Closed-form bounds for a C₂₃H₁₇ radical with four hexagons in the Hubbard model

The molecule is C₂₃H₁₇, with the SMILES [CH2]c1cc(C=Cc2ccccc2)cc2ccc3ccccc3c12. Its 23 carbons, numbered in that order, have one π orbital each, and the 26 bonds are 1–2–…–12, 13–14–…–23, 2–23, 4–13, 7–12, 14–23 and 17–22. The Hamiltonian is H = −t Σ hᵢⱼ + U Σ nᵢ↑nᵢ↓, where hᵢⱼ = Σσ (c†ᵢσ cⱼσ + h.c.) hops along a bond. Here t = 1 and U = 6, so energies are in units of t.

We bracket E₀, the lowest energy of this finite lattice model with 23 π electrons, from the bond graph and its spectrum. Working figures are rounded, while bounds come from interval arithmetic.

Bounds are rounded outwards (lower ones down, upper ones up), and working figures to the nearest. Gaps and percentages come from the printed bounds, and a percentage after “at least” is rounded down.

The graph is bipartite, with the 12 atoms 1, 3, 5, 7, 9, 11, 13, 15, 17, 19, 21 and 23 on one sublattice and 11 on the other, so by Lieb's theorem the ground state has spin 1/2. Its adjacency matrix A has one zero eigenvalue, and the others are ±x, where y = x² solves y¹¹ − 26y¹⁰ + 289y⁹ − … − 204 = 0. So x = 2.48208, 2.17348, 2.03597, 1.63344, 1.58134, 1.28907, 1.21510, 1 (twice), 0.64263 and 0.50014. Dropping the repulsion gives E₀ ≥ −2Σx ≥ −31.107.

At half filling the repulsion equals 3Σ(nᵢ − 1)². Give each atom all of its repulsion and half of each hop. Its d neighbours act as one orbital with hopping √d/2, so that star's lowest energy is 1.5 − √(2.25 + d). With one of degree 1, 15 of degree 2 and seven of degree 3, E₀ ≥ −0.3028 − 15×0.5616 − 7×0.7913 = −14.2659.

Langer and Mattis's bound splits H − 34.5 by spin, into two copies of Tσ + 1.5Σsᵢ(nᵢσ − ½), where Tσ is one spin's hopping and sᵢ = 2nᵢ,−σ − 1 = ±1 is conserved. With s the diagonal matrix of those signs, each is at least −½tr√(A² + 2.25 − 1.5(As + sA)). Changing sign on one sublattice reverses only the last term, so by concavity it can be dropped:
E₀ ≥ 34.5 − tr√(A² + 2.25) ≈ 34.5 − 2(2.9001 + 2.6408 + 2.5289 + 2.2177 + 2.1796 + 1.9778 + 1.9304 + 2×1.8028 + 1.6319 + 1.5812) − 1.5 = −13.3880, and the certified bound is E₀ ≥ −13.388.

Counting closed walks avoids the eigenvalues. From tr A² = 52, Jensen's inequality gives E₀ ≥ 34.5 − 23√(52/23 + 2.25) ≥ −14.350. The graph has 26 bonds, 36 two-bond paths, 49 three-bond paths, seven three-armed stars and four 6-cycles, so tr A⁴ = 2×26 + 4×36 = 196 and tr A⁶ = 2×26 + 12×36 + 6×49 + 12×7 + 12×4 = 910. The Gauss rule with these moments of y = x² has nodes at the roots of 902y² − 5369y + 4452, 0.9958 and 4.9565, with weights 15.6537 and 7.3463. It can only overestimate √(y + 2.25), whose fourth derivative is negative, so E₀ ≥ −13.423, which recovers 96% of the 0.962 that Jensen lost.

For upper bounds, let the two spins fill the negative levels of −A with opposite staggered potentials ±Δ. At Δ = 2.6, with ω = √(x² + Δ²), each eigenvalue ±x contributes −x²/ω to the hopping energy and Δ/ω to the total staggered moment.

x | eigenvalues | ω | x²/ω | Δ/ω
2.48208 | 2 | 3.5945 | 1.7139 | 0.7233
2.17348 | 2 | 3.3888 | 1.3940 | 0.7672
2.03597 | 2 | 3.3023 | 1.2552 | 0.7873
1.63344 | 2 | 3.0705 | 0.8690 | 0.8468
1.58134 | 2 | 3.0431 | 0.8217 | 0.8544
1.28907 | 2 | 2.9020 | 0.5726 | 0.8959
1.21510 | 2 | 2.8699 | 0.5145 | 0.9060
1.00000 | 4 | 2.7857 | 0.3590 | 0.9333
0.64263 | 2 | 2.6782 | 0.1542 | 0.9708
0.50014 | 2 | 2.6477 | 0.0945 | 0.9820
0.00000 | 1 | 2.6000 | 0.0000 | 1.0000

The hopping energy is −16.2152, and the moment per atom is m = 0.87829. Each atom's double occupancy is (1 − mᵢ²)/4, and uneven moments only lower the total, so this spin-density wave's repulsion is at most 34.5(1 − m²) ≈ 7.8869, and E₀ ≤ −8.328. A self-consistent unrestricted determinant reaches −8.351, with |n↑ − n↓| = 0.95 (1), 0.89 (3, 5, 6, 8, 9, 10, 11, 12, 13, 15, 16, 18, 19, 20, 21), 0.85 (23) and 0.84 (2, 4, 7, 14, 17, 22) on the atoms in brackets.

A product of singlets puts the six-electron ground state on the hexagons {2, 3, 4, 13, 14, 23}, {7, 8, 9, 10, 11, 12} and {17, 18, 19, 20, 21, 22} (at most −2.6485 each) and the two-electron one on 5–6 and 15–16 (3 − √13 = −0.6056 each), and leaves one electron on atom 1. The other six bonds average to zero, so E₀ ≤ −9.156.

With the product of singlets, −13.388 ≤ E₀ ≤ −9.156, a gap of 46% of that state's binding energy from separate atoms. A matrix-product state of bond dimension 200 reaches −10.603, so at least 34% of that gap is on the upper side. Redoing the closed-form constructions at other U gives:

U | E₀ ≥ | ≤ spin-density wave | ≤ product of singlets | gap to the best of these
0.5 | −28.508 | −28.236 | −25.356 | 0.96%
1 | −26.203 | −25.374 | −22.926 | 3.3%
2 | −22.360 | −19.731 | −18.700 | 13%
4 | −16.927 | −11.950 | −12.662 | 34%
8 | −10.963 | −6.353 | −7.088 | 55%
16 | −6.164 | −3.230 | −3.673 | 68%